TE gap above band 5 of a hexagonal photonic crystal of round holes, with plane group p6mm

Light in the plane of an infinite crystal obeys −∇·(∇H/ε) = (2πν)² H, for the field perpendicular to the plane, where ν is 1 over the vacuum wavelength. The cell is spanned by two unit vectors 120° apart. With centres in fractional coordinates, ε = 1 in discs of radius 0.26 centred at (1/3, 2/3) and (2/3, 1/3); and ε = 12 elsewhere. Bound max ν₅(k) and min ν₆(k) over the Brillouin zone.

Bounds, including that on |k|, are rounded outwards (lower ones down, upper ones up). So are the percentages that bound gap/midgap, which come from the printed bounds on ν.

Wave vectors are listed in the reciprocal basis, so exp(2πi G·r) is periodic for integers G = (h, j), and |G|² = (4/3)[h² + hj + j²]. The discs fill f = 2×π×0.26²/(√3/2) ≈ 0.49045 of the cell. So 1/ε has mean 0.5329 and Fourier coefficients (11/12) × f F S, where F = 2J₁(x)/x at x = 2π|G| × radius, and S is the mean of exp(−2πi G·r) over the centres. These are the first few, with each entry calculated from unrounded values:

G | G² | x | F | S | coefficient
(1, 0) | 4/3 | 1.89 | 0.616 | −0.5 | −0.1386
(1, 1) | 4 | 3.27 | 0.143 | 1 | 0.0644
(2, 0) | 16/3 | 3.77 | 0.013 | −0.5 | −0.0029
(2, 1) | 28/3 | 4.99 | −0.131 | −0.5 | 0.0294
(3, 0) | 12 | 5.66 | −0.116 | 1 | −0.0522
(2, 2) | 16 | 6.53 | −0.044 | 1 | −0.0198
(3, 1) | 52/3 | 6.80 | −0.019 | −0.5 | 0.0043

Write [g] for a function's matrix in the kept plane waves. Ritz's method, with [1/ε], gives upper bounds. By Cauchy–Schwarz, multiplication by a positive g is at least the operator that is [1/g]⁻¹ on those waves and 0 on the rest. Apply that to g = 1/ε − 1/c, with a constant c > 12. The omitted waves then decouple and see ε = c. So replacing [1/ε] by 1/c + [1/g]⁻¹ gives lower bounds, so long as each omitted wave has |k + G|² ≥ cν².

Symmetry and time reversal leave 1/12 of the zone, a triangle with corners Γ = (0, 0), M = (1/2, 0) and K = (1/3, 1/3). There |k| ≤ 0.667, so c = (least omitted |G| − 0.667)²/0.72², rounded down, serves up to ν = 0.72. The usual inverse rule, [ε]⁻¹, is the limit c → ∞, which has no such guarantee. Where a coarse search puts the edges:

waves | next G² | c | ν₅ at M | ν₆ at Γ | ν₆ by the inverse rule | time
19 | 28/3 | 11 | ≤ 0.748, no lower bound | ≤ 0.819, no lower bound | 0.632 | 2 ms
61 | 76/3 | 36.7 | [0.548, 0.606] | [0.622, 0.701] | 0.632 | 7 ms
199 | 76 | 125 | [0.553, 0.581] | [0.632, 0.667] | 0.634 | 34 ms
595 | 676/3 | 396 | [0.554, 0.569] | [0.634, 0.653] | 0.635 | 0.4 s

With 595 waves, the symmetry points and corners have:

k | vacuum ν² | ν₅ | ν₆
Γ | 0, 4/3 (×6) | [0.487, 0.512] | [0.634, 0.653]
M | 1/3 (×2), 1 (×2), 7/3 (×4) | [0.554, 0.569] | [0.650, 0.670]
K | 4/9 (×3), 16/9 (×3) | [0.530, 0.546] | [0.674, 0.692]

The quadratic form is convex in k. So on a triangle, the top Ritz value in the centre's five lowest states is greatest at a corner, and bounds ν₅ from above. Five triangles give ν₅ ≤ 0.582:

corners | its ν there
Γ, (1/4, 0), (1/6, 1/6) | 0.558, 0.537, 0.536
(1/6, 1/6), (1/3, 1/12), K | 0.540, 0.560, 0.573
(1/4, 0), (1/3, 1/12), (1/6, 1/6) | 0.537, 0.559, 0.532
(1/4, 0), M, (1/3, 1/12) | 0.542, 0.582, 0.557
(1/3, 1/12), M, K | 0.563, 0.578, 0.566

For ν₆, take the lower-bound form, replace it by its tangent in k at the centre, and add a large penalty, of rank five, on its own five lowest states there. The least eigenvalue is then at most ν₆², and concave in k, so it's least at a corner. Five triangles give ν₆ ≥ 0.628:

corners | its ν there
Γ, (1/8, 0), (1/12, 1/12) | 0.628, 0.636, 0.636
(1/12, 1/12), (1/4, 0), (1/6, 1/6) | 0.635, 0.638, 0.643
(1/8, 0), (1/4, 0), (1/12, 1/12) | 0.636, 0.640, 0.634
(1/6, 1/6), M, K | 0.636, 0.638, 0.656
(1/4, 0), M, (1/6, 1/6) | 0.639, 0.643, 0.638

Now bisect the worst cell repeatedly, each half keeping its parent's bound if that is better.

triangles | max ν₅ ≤ | min ν₆ ≥ | gap/midgap ≥ | time
1 + 1 | 0.628 | 0.560 | not proved | 0.3 s
5 + 5 | 0.582 | 0.628 | 7.6% | 1.6 s
20 + 20 | 0.569 | 0.634 | 10.8% | 6.7 s

So 0.569 < ν < 0.634 has no TE mode. Conversely ν₅ ≥ 0.554 at M and ν₆ ≤ 0.653 at Γ, which encloses both edges and limits the ratio to 16.5%. Before rounding, the cutoff's uncertainty in those two levels makes up nearly all of the enclosures' combined width. Those two Ritz states hold 94% and 78% of their electric energy where ε = 12.

TM modes fill this gap: band 7 runs from below 0.554 at M to above 0.636 at Γ and band 9 runs from below 0.625 at K to above 0.704 at Γ.

With 301 waves and other sizes:

radius | max ν₅ | min ν₆
0.215 | [0.504, 0.516] | [0.546, 0.570]
0.245 | [0.534, 0.551] | [0.603, 0.630]
0.275 | [0.541, 0.692] | [0.664, 0.693]